Contact forces on a line: energy bounds for AAAABC with masses 1 : 6 : 2

Particles on a continuous line, at zero total momentum, have H = Σpᵢ²/2mᵢ − Σgᵢⱼ δ(xᵢ − xⱼ), with ħ = 1, masses m_A = 1, m_B = 6 and m_C = 2, and couplings g_AA = 2, g_AB = 3, g_AC = 4 and g_BC = 3. Like particles are bosons. Bound the bottom E of the spectrum of AAAABC, and test its stability.

Bounds given as decimals are rounded outwards (lower ones down, upper ones up), and decimal values of ε down. Percentages come from the printed numbers.

Pairs. If the kinetic energy is shared out as Σaᵢⱼpᵢⱼ², with pᵢⱼ conjugate to xᵢ − xⱼ, each attractive pair contributes at least −g²/4a. With μ the reduced mass, the naive a = 1/(10μ) drops the pairs' overall motion, and Hall and Post's a = (mᵢ + mⱼ)/(2μΣm) does not. Their optimized version also mixes spectators' momenta into each pᵢⱼ (particles are numbered alphabetically). Percentages are gaps to the best upper bound, relative to its size.
The attractive pairs AA, AB, AC and BC get a = (1/5, 7/60, 3/20, 1/15) and E ≥ 6 × (−5) + 4 × (−135/7) + 4 × (−80/3) − 135/4 = −20795/84 (132%), or a = (1/6, 49/144, 3/16, 2/9) and E ≥ 6 × (−6) + 4 × (−324/49) + 4 × (−64/3) − 81/8 ≥ −158.0 (48%). With p₁₂ = (p₁ − p₂)/2, p₁₅ = (p₁ − p₅)/2 − (19/64)(p₂ + p₃ + p₄) − (9/32)p₆, p₁₆ = (p₁ − p₆)/2 − (5/24)(p₂ + p₃ + p₄) − (7/36)p₅ and p₅₆ = (p₅ − p₆)/2 + (1/9)(p₁ + p₂ + p₃ + p₄), the shares can be a = (0.19415, 0.22947, 0.31913, 0.17022), rounded down, and E ≥ −133.5 (25%).

Orderings. Cut space into the orderings of the particles, and split each contact's g into shares y and y′ for the two orderings that meet there. In one ordering, give the particles numbers u that step up by y from left to right. Completing the squares |∂ᵢΨ + 2mᵢuᵢΨ|², with Σmu shifted to 0, absorbs those shares and leaves the energy ε = −2[Σmu² − (Σmu)²/Σm], so E ≥ min ε. One choice is y = g/2. Another is Barta's, 2mᵢuᵢ = −∂ᵢ ln ψ for ψ = exp(−Σκᵢⱼ|xᵢ − xⱼ|) with κ = μg, and then ε is ψ's local energy. Mirror images are counted together.
Here κ = 1 (AA), 18/7 (AB), 8/3 (AC) and 9/2 (BC).
ordering | ε for y = g/2 | 2mu from ψ | its ε
AAAABC | −155/2 | −173/21, −131/21, −89/21, −47/21, 81/14, 91/6 | −125.2
AAAACB | −785/6 | −173/21, −131/21, −89/21, −47/21, 37/6, 207/14 | −92.7
AAABAC | −569/6 | −173/21, −131/21, −89/21, 9/14, 61/21, 91/6 | −10427/84
AAABCA | −449/6 | −173/21, −131/21, −89/21, 9/14, 59/6, 173/21 | −10123/84
AAACAB | −541/3 | −173/21, −131/21, −89/21, 5/6, 65/21, 207/14 | −85.6
AAACBA | −203/2 | −173/21, −131/21, −89/21, 5/6, 135/14, 173/21 | −8755/84
AABAAC | −203/2 | −173/21, −131/21, −9/2, 19/21, 61/21, 91/6 | −117.3
AABACA | −343/3 | −173/21, −131/21, −9/2, 19/21, 59/6, 173/21 | −113.6
AABCAA | −497/6 | −173/21, −131/21, −9/2, 9/2, 131/21, 173/21 | −113.6
AACAAB | −347/2 | −173/21, −131/21, −9/2, 23/21, 65/21, 207/14 | −82.1
AACABA | −857/6 | −173/21, −131/21, −9/2, 23/21, 135/14, 173/21 | −100.8
ABAAAC | −713/6 | −173/21, −135/14, −23/21, 19/21, 61/21, 91/6 | −1253/12
ABAACA | −133 | −173/21, −135/14, −23/21, 19/21, 59/6, 173/21 | −8467/84
ACAAAB | −487/3 | −173/21, −59/6, −19/21, 23/21, 65/21, 207/14 | −82.2
BAAAAC | −881/6 | −207/14, −65/21, −23/21, 19/21, 61/21, 91/6 | −85.8
Halving is limited by AAACAB, where u = (0, 1, 2, 4, 6, 15/2) and E ≥ −2[821/2 − 62²/12] = −541/3 (69%). Barta's choice is limited by AAAABC, and gives E ≥ −125.2 (18%).

Best shares. Maximizing min ε, with y + y′ ≥ g at each contact, is a convex problem, whose solution is rounded here. The last column compares its multipliers with the orderings' probabilities in the best one-term trial state, each rounded so that they add up to 1.
ordering | y | ε | probability
AAAABC | 1, 1, 1, 1.69, 2.52 | −106.9 | 0.054 / 0.048
AAAACB | 1, 1, 1, 2.39, 0.48 | −107.1 | 0.037 / 0.042
AAABAC | 1, 1, 1.99, 1.31, 2.09 | −107.2 | 0.067 / 0.056
AAABCA | 1, 1, 2.07, 2.01, 1.91 | −107.2 | 0.115 / 0.103
AAACAB | 1, 1, 2.16, 1.61, 0.2 | −107.0 | 0.039 / 0.046
AAACBA | 1, 1, 2.22, 0.99, 2.8 | −106.7 | 0.098 / 0.098
AABAAC | 1, 2.3, 1.01, 1, 2.17 | −106.9 | 0.061 / 0.056
AABACA | 1, 2.36, 0.93, 1.93, 1.83 | −106.9 | 0.108 / 0.103
AABCAA | 1, 2.44, 1.5, 2.07, 1 | −107.3 | 0.134 / 0.132
AACAAB | 1, 1.94, 1.84, 1, 0.27 | −107.0 | 0.036 / 0.046
AACABA | 1, 1.99, 1.78, 0.56, 2.73 | −107.1 | 0.092 / 0.098
ABAAAC | 2.62, 0.7, 1, 1, 2.23 | −107.0 | 0.041 / 0.041
ABAACA | 2.67, 0.64, 1, 2.01, 1.77 | −107.2 | 0.073 / 0.076
ACAAAB | 1.73, 2.06, 1, 1, 0.33 | −107.2 | 0.029 / 0.036
BAAAAC | 0.38, 1, 1, 1, 2.27 | −107.0 | 0.016 / 0.019
So E ≥ −107.3, and with six decimals in y, E ≥ −107.02 (0.48%, 0.1 s).

Upper bounds. The state exp(−Σ c × gap between neighbours) is continuous if each rate c depends only on the two groups that the gap separates, and an ordering then has weight Π1/c, as does its mirror image.
Barta's ψ has c = 173/21 (A|AAABC), 207/14 (B|AAAAC), 91/6 (C|AAAAB), 304/21 (AA|AABC), 751/42 (AB|AAAC), 253/14 (AC|AAAB), 440/21 (BC|AAAA), 131/7 (AAA|ABC) and 797/42 (AAB|AAC), and the weighted mean of its unrounded ε gives E ≤ −105.7. Rates (8.1, 17, 15, 14, 19, 18, 21, 19, 19) give −106.09, and a sum of six such terms gives −106.51 (9.5 s).

Result. The same method bounds the fragments, whose energies are the break-up thresholds. For the whole cluster, −107.02 ≤ E ≤ −106.51. The thresholds obey E(AAABC) ≥ −70.63, E(AAAAC) ≥ −48.25, E(AABC) + E(AA) ≥ −43.45 and E(AAAAB) ≥ −39.71, and the rest are no lower than the last, so AAAABC is stable by at least 35.